A particle in a wavy disc with the harmonics 2 and 3

A hard wall follows (0.8ρ cos t, ρ sin t), with ρ = 1 + 0.15 cos 2t + 0.05 cos 3t. Bound the lowest eigenvalue λ of the continuum −∇² inside.

Bounds, including those on the sums u and v, are rounded outwards (lower ones down, upper ones up). Percentages come from the printed bounds.

The area is 0.81π, so Faber–Krahn gives λ ≥ 7.139. In polar coordinates, these two sums solve −∇²ψ = k²ψ exactly, for k = 2.63 and 2.75:

u = J₀(2.63r) + 0.05 J₁(2.63r) cos θ + 0.1 J₂(2.63r) cos 2θ + 0.32 J₃(2.63r) cos 3θ
v = J₀(2.75r) − 0.04 J₁(2.75r) cos θ + 0.11 J₂(2.75r) cos 2θ + 0.33 J₃(2.75r) cos 3θ

Along the part of the wall that symmetry doesn't repeat, with each term rounded to four decimals and left out if that gives zero:

t | r, θ | u on the wall | v on the wall
0° | 0.960, 0.0° | −0.0606 + 0.0245 + 0.0449 + 0.0708 = 0.0796 | −0.1154 − 0.0184 + 0.0510 + 0.0801 = −0.0027
15° | 0.950, 18.5° | −0.0471 + 0.0236 + 0.0356 + 0.0391 = 0.0512 | −0.1022 − 0.0177 + 0.0404 + 0.0443 = −0.0352
30° | 0.918, 35.8° | −0.0056 + 0.0210 + 0.0137 − 0.0193 = 0.0098 | −0.0611 − 0.0159 + 0.0156 − 0.0219 = −0.0833
45° | 0.874, 51.3° | 0.0570 + 0.0169 − 0.0091 − 0.0516 = 0.0132 | 0.0014 − 0.0130 − 0.0104 − 0.0589 = −0.0809
60° | 0.835, 65.2° | 0.1130 + 0.0117 − 0.0256 − 0.0498 = 0.0493 | 0.0580 − 0.0091 − 0.0295 − 0.0569 = −0.0375
75° | 0.825, 77.9° | 0.1278 + 0.0059 − 0.0355 − 0.0297 = 0.0685 | 0.0731 − 0.0046 − 0.0409 − 0.0340 = −0.0064
90° | 0.850, 90.0° | 0.0907 − 0.0402 = 0.0505 | 0.0354 − 0.0463 = −0.0109
105° | 0.894, 102.1° | 0.0275 − 0.0056 − 0.0386 + 0.0359 = 0.0192 | −0.0282 + 0.0042 − 0.0442 + 0.0409 = −0.0273
120° | 0.930, 114.8° | −0.0213 − 0.0107 − 0.0284 + 0.0637 = 0.0033 | −0.0767 + 0.0081 − 0.0324 + 0.0723 = −0.0287
135° | 0.938, 128.7° | −0.0312 − 0.0158 − 0.0097 + 0.0605 = 0.0038 | −0.0865 + 0.0119 − 0.0110 + 0.0686 = −0.0170
150° | 0.918, 144.2° | −0.0056 − 0.0210 + 0.0137 + 0.0193 = 0.0064 | −0.0611 + 0.0159 + 0.0156 + 0.0219 = −0.0077
165° | 0.892, 161.5° | 0.0309 − 0.0252 + 0.0337 − 0.0341 = 0.0053 | −0.0247 + 0.0193 + 0.0386 − 0.0388 = −0.0056
180° | 0.880, 180.0° | 0.0478 − 0.0269 + 0.0416 − 0.0584 = 0.0041 | −0.0079 + 0.0206 + 0.0478 − 0.0666 = −0.0061

A fine grid with a bound on the second derivative proves u ≥ 0.0023 and v ≤ −0.0026 on the whole wall. As v(0) = 1, a nodal domain of v lies inside, so λ ≤ 2.75² = 7.5625. If u were negative somewhere inside, that nodal domain would have the level 2.63², and so by Faber–Krahn an area of at least 0.8360π. The area 0.81π is too small. So u is positive, and by Barta λ ≥ 2.63² = 6.9169, which falls short of the first bound. Linear programs for the coefficients, which must leave a margin for the gaps in the grid, give:

highest order | lower | upper | gap/upper | time
0 | 6.27 | 8.53 | 26% | 0.2 s
1 | 6.45 | 8.31 | 22% | 0.4 s
2 | 6.48 | 7.90 | 18% | 0.4 s
4 | 7.01 | 7.43 | 5.7% | 0.5 s
7 | 7.188 | 7.263 | 1.0% | 0.7 s
11 | 7.214 | 7.237 | 0.32% | 1.0 s
17 | 7.2242 | 7.2273 | 0.043% | 1.4 s

The best lower bound, 7.2242, beats Faber–Krahn by 1.2%.